A stack of four layers of electrons and holes

Fermions with the Coulomb interaction fill parallel planes, each with density 1/(πr_s²) and a neutralizing background in that plane, with no tunnelling. In Hartree units, we bound the ground-state energy per particle, ε, for d = 15, 40 and 100.

Layer | Height z | Charge | r_s | Flavours | Principal masses
1 | 0 | −1 | 30 | 6 | 1, 2
2 | d | −1 | 40 | 2 | 1
3 | 2d | 1 | 40 | 2 | 1, 4
4 | 3d | −1 | 60 | 6 | 0.5

Bounds on ε are rounded outwards (lower ones down, upper ones up). Gaps and the trial's gain come from the printed numbers.

A layer with ν flavours has kinetic energy at least t = 1/(ν m r_s²), and its Fermi sea has the exchange energy −8/(3π√ν r_s), with m the masses' geometric mean and exchange reduced by the ellipse. From above, each layer is independently a sea, a polarized sea or a crystal (a polarized determinant of Gaussians on a triangular lattice). Let x be its share of the particles.

Layer | Share x | t | Exchange | Best state | Kinetic | Potential
1 | 16/38 | 0.000131 | −0.0115 | crystal | 0.00273 | −0.03470
2 | 9/38 | 0.000312 | −0.0150 | crystal | 0.00205 | −0.02602
3 | 9/38 | 0.000156 | −0.0146 | crystal | 0.00149 | −0.02627
4 | 4/38 | 0.0000926 | −0.00578 | crystal | 0.00154 | −0.01713
So Σxt = 0.00018 and ε ≤ −0.0266.

From below (Onsager, Lieb–Narnhofer), smear each charge of layer i, and its background, over a ball of radius Rᵢ, and let zᵢⱼ be the layers' distances. By Newton's theorem that can only lower repulsion, and leaves attraction alone if Rᵢ + Rⱼ ≤ zᵢⱼ. The smeared energy is positive, once the self-energies 3x/(5R) are added. A sheet's potential is −2πn|z|, so unsmearing the backgrounds costs xᵢ⟨|zᵢⱼ + h − h′| − zᵢⱼ⟩/r_s,j² for each ordered pair of layers, h and h′ being heights in their balls. Within a layer that's 18xR/(35r_s²). For hollow shells 3/5 and 18/35 become 1/2 and 2/3.

d = 15 | 1 | 2 | 3 | 4
R | 23.3 | 8.3 | 6.7 | 8.3
R/r_s | 0.78 | 0.21 | 0.17 | 0.14
self-energy | 0.01084 | 0.01712 | 0.02121 | 0.00761
own background | 0.00561 | 0.00063 | 0.00051 | 0.00012
Opposite charges about touch for 1–3 (23.3 + 6.7 ≤ 30), 2–3 (8.3 + 6.7 ≤ 15) and 3–4 (6.7 + 8.3 ≤ 15). The overlap 1–2 (23.3 + 8.3 > 15) costs 0.00039. So ε ≥ 0.00018 − 0.05678 − 0.00687 − 0.00039, which certifies −0.0639.

d = 40 | 1 | 2 | 3 | 4
R | 32.1 | 21.6 | 18.4 | 21.6
R/r_s | 1.1 | 0.54 | 0.46 | 0.36
self-energy | 0.00787 | 0.00658 | 0.00772 | 0.00292
own background | 0.00772 | 0.00164 | 0.00140 | 0.00032
Opposite charges about touch for 2–3 (21.6 + 18.4 ≤ 40) and 3–4 (18.4 + 21.6 ≤ 40). The overlap 1–2 (32.1 + 21.6 > 40) costs 0.00002. So ε ≥ 0.00018 − 0.02509 − 0.01108 − 0.00002, which certifies −0.0361.

d = 100 | 1 | 2 | 3 | 4
R | 32 | 43 | 42 | 58
R/r_s | 1.1 | 1.1 | 1.1 | 0.97
self-energy | 0.00789 | 0.00330 | 0.00338 | 0.00109
own background | 0.00770 | 0.00327 | 0.00320 | 0.00087
Opposite charges about touch for 3–4 (42 + 58 ≤ 100). No two layers' balls overlap. So ε ≥ 0.00018 − 0.01566 − 0.01504, which certifies −0.0306.

ε ≥ | d = 15 | d = 40 | d = 100
equal shells | −0.0705 (R = 7.5) | −0.0354 (R = 20) | −0.0324 (R = 31)
unequal shells | −0.0571 | −0.0348 | −0.0318
unequal balls | −0.0639 | −0.0361 | −0.0306
best gap/0.0268, the trial's gain over Σxt | 114% | 31% | 15%